Exactly solvable pieces for the spin-5/2 Heisenberg model on the stacked kagome lattice, J = (2/3, 1)

Spins 5/2 sit on the infinite stacked kagome lattice (identical layers directly above each other). Its 3D cell has three sites (A1 to A3), and A2(0,1,0) is A2 shifted by (0,1,0) cells. Each cell's nine bonds form two symmetry classes:
class 1, J₁ = 2/3: A1–A2, A1–A2(0,1,0), A1–A3, A1–A3(−1,1,0), A2–A3, A2–A3(−1,0,0) (in a layer, making sheets)
class 2, J₂ = 1: A1–A1(0,0,1), A2–A2(0,0,1), A3–A3(0,0,1) (between layers, making chains)
H = Σ J Sᵢ·Sⱼ counts each bond once, with ħ = 1. Bound the ground-state energy per site, e.

Decimal bounds are rounded outwards (lower ones down, upper ones up). Gaps and percentages come from the printed numbers.

Let cₖ be the mean of ⟨S·S⟩ over class k. The classes have 2 and 1 bonds per site, so e = (4/3)c₁ + c₂. An operator inequality on a small piece, averaged over its symmetry copies, constrains c₁ and c₂ in any state. Minimizing e under such constraints gives a lower bound. A piece's sites are numbered as listed, and a sum of spins shares its letter with its quantum number.

Single bonds allow −35/4 ≤ c₁, c₂ ≤ 25/4, so e ≥ −245/12, with the optimum c = (−35/4, −35/4).

Stars.
(a) On the four-arm star {A1, A2, A3, A1(0,0,1), A1(0,0,−1)}, K = S₂+S₃+S₄+S₅ and T = S₁+K give S₁·K = (1/2)T(T+1) − (1/2)K(K+1) − 35/8, with minimum −55/2 at (K, T) = (10, 15/2) (next −25 at (9, 13/2), then −45/2 at (8, 11/2)). Its bonds 1–2, 1–3 (class 1) and 1–4, 1–5 (class 2) give 2c₁ + 2c₂ ≥ −55/2, which the last optimum's −35 violates.
(b) On the six-arm star {A1, A2, A3, A1(0,0,1), A1(0,0,−1), A2(0,1,0), A3(−1,1,0)}, K = S₂+…+S₇ and T = S₁+K give S₁·K = (1/2)T(T+1) − (1/2)K(K+1) − 35/8, with minimum −40 at (K, T) = (15, 25/2) (next −75/2 at (14, 23/2), then −35 at (13, 21/2)). Its bonds 1–2, 1–3, 1–6, 1–7 (class 1) and 1–4, 1–5 (class 2) give 4c₁ + 2c₂ ≥ −40, which the last optimum's −105/2 violates.
By (a) and (b), e = (1/3)(2c₁ + 2c₂) + (1/6)(4c₁ + 2c₂) ≥ −55/6 − 20/3 = −95/6, now at c = (−25/4, −15/2).

Simplices.
(c) On the triangle {A1, A2, A3}, T = S₁+S₂+S₃ gives S₁·S₂ + S₁·S₃ + S₂·S₃ = (1/2)T(T+1) − 105/8, with minimum −51/4 at T = 1/2 (next −45/4 at 3/2, then −35/4 at 5/2). Its three bonds of class 1 give 3c₁ ≥ −51/4, which the last optimum's −75/4 violates.
The new optimum also rests on a piece of an earlier kind.
(d) On the two-arm star {A1, A1(0,0,1), A1(0,0,−1)}, K = S₂+S₃ and T = S₁+K give S₁·K = (1/2)T(T+1) − (1/2)K(K+1) − 35/8, with minimum −15 at (K, T) = (5, 5/2) (next −25/2 at (4, 3/2), then −23/2 at (5, 7/2)). Its two bonds of class 2 give 2c₂ ≥ −15, which the last optimum's −15 just meets.
By (d) and (c), e = (1/2)(2c₂) + (4/9)(3c₁) ≥ −15/2 − 17/3 = −79/6, now at c = (−17/4, −15/2).

Complete multipartite pieces gain nothing, as c = (−17/4, −15/2) still satisfies the one inequality kept for these pieces: 2c₁ + 2c₂ ≥ −30, from equal weights on the square {A1, A2(0,0,1), A2, A1(0,0,1)} (opposite corners first).

Pieces with weighted inner bonds.
(e) On the 5-site piece {A1, A1(0,0,1), A1(0,0,−1), A2, A3}, K = S₄+S₅, L = S₂+S₃+K and T = S₁+L give 6S₁·L + 5S₄·S₅ = 3T(T+1) − 3L(L+1) + (5/2)K(K+1) − 70, with minimum −595/4 at (K, L, T) = (2, 7, 9/2) and (3, 8, 11/2) (next −575/4 at (1, 6, 7/2) and (4, 9, 13/2)). Its bonds 1–4, 1–5, 4–5 (class 1) and 1–2, 1–3 (class 2), counted with their weights, give 17c₁ + 12c₂ ≥ −595/4, which the last optimum's −649/4 violates.
By (d) and (e), e = (1/34)(2c₂) + (4/51)(17c₁ + 12c₂) ≥ −15/34 − 35/3 = −1235/102, now at c = (−235/68, −15/2).

Trial states give upper bounds.
Point the spins in a plane, with A1 at 0°, A2 at 120°, A3 at 240°, and turn them by 0°, 0° and 180° per cell along the three axes. Then c₁ = (25/4)cos 120° and c₂ = (25/4)cos 180°, so e ≤ −125/12 < −10.4166.
Put A3 down and A1 and A2 up, reversing with each step along the third axis. Then 4 of 6 and 3 of 3 bonds are antiparallel, so c = (−25/12, −25/4) and e ≤ −325/36 < −9.0277.
On each antiparallel bond, with i up and j down, now apply exp(−2iθ SˣᵢSʸⱼ), and write s = sin θ, u = cos θ. These gates commute, and a partner of spin S shortens a site's mean spin by u^(2S). Summing 2S over a site's partners gives m = 20 (A1, A2) and 30 (A3). With g = uᵐ⁻¹, a gated bond's ⟨S·S⟩ is multiplied by gᵢgⱼ + s(gᵢ + gⱼ), and any other's by u^(2S) for each partner that its ends don't share:
  c₁ = (25/12)u³⁰ − (25/6)u⁴⁸ − (25/6)su¹⁹ − (25/6)su²⁹
  c₂ = −(25/6)u³⁸ − (25/12)u⁵⁸ − (25/3)su¹⁹ − (25/6)su²⁹
At s = 0.05, c ≈ (−2.3215, −6.5184) and e ≤ −9.6137.

Each row keeps the pieces above it, except in the last column. Gaps run from the exact fractions above to the −125/12 of the coplanar state, relative to its magnitude.
pieces added | inequalities kept for these pieces (the strongest for each left side) | e ≥ | gap | e ≥ from these and single bonds
single bonds | 4 | −20.4167 | 96% | −20.4167
stars | 6 | −15.8334 | 52% | −15.8334
simplices | 1 | −13.1667 | 26% | −14.4167
complete multipartite pieces | 1 | −13.1667 | 26% | −17.9167
pieces with weighted inner bonds | 31 | −12.1079 | 16% | −12.1667
The last column also rests on:
  21c₁ + 16c₂ ≥ −775/4, from weights 8 (1–2, 1–3, 1–4, 1–5) and 5 (4–5) on the 5-site piece {A1, A1(0,0,1), A1(0,0,−1), A2, A3}
  for simplices, e = c₂ + (4/9)(3c₁) ≥ −35/4 − 17/3 = −173/12
  for complete multipartite pieces, e = (1/3)c₁ + (1/2)(2c₁ + 2c₂) ≥ −35/12 − 15 = −215/12
  for pieces with weighted inner bonds, e = (1/60)(17c₁ + 12c₂) + (1/20)(21c₁ + 16c₂) ≥ −119/48 − 155/16 = −73/6
Of the inequalities kept in all rows together, 32 aren't printed above, as no bound in the table needs them.

So −12.1079 ≤ e ≤ −10.4166. The coplanar state, with c = (−25/8, −25/4), leaves slack 5/2 in (d) and 165/8 in (e). Multiplied by 1/34 and 4/51, that is 4% and 96% of the gap of 115/68. With e ≤ −125/12, single bonds and the lettered inequalities force −4.250 ≤ c₁ ≤ −2.187; −7.500 ≤ c₂ ≤ −4.750.

Varying J₁ alone also uses:
  34c₁ ≥ −265/2, from weights 6 (1–2, 1–3, 1–4, 1–5) and 5 (2–3, 4–5) on the bow tie {A1, A2, A3, A2(0,1,0), A3(−1,1,0)}
  34c₁ + 12c₂ ≥ −415/2, from weights 6 (1–2, 1–3, 1–4, 1–5, 1–6, 1–7) and 5 (4–5, 6–7) on the 7-site piece {A1, A1(0,0,1), A1(0,0,−1), A2, A3, A2(0,1,0), A3(−1,1,0)}
The bound is then a broken line:
J₁ | optimal c | e ≥
0 to 17/12 | (−235/68, −15/2) | −15/2 − (235/34)J₁
17/12 to 2 | (−265/68, −25/4) | −25/4 − (265/34)J₁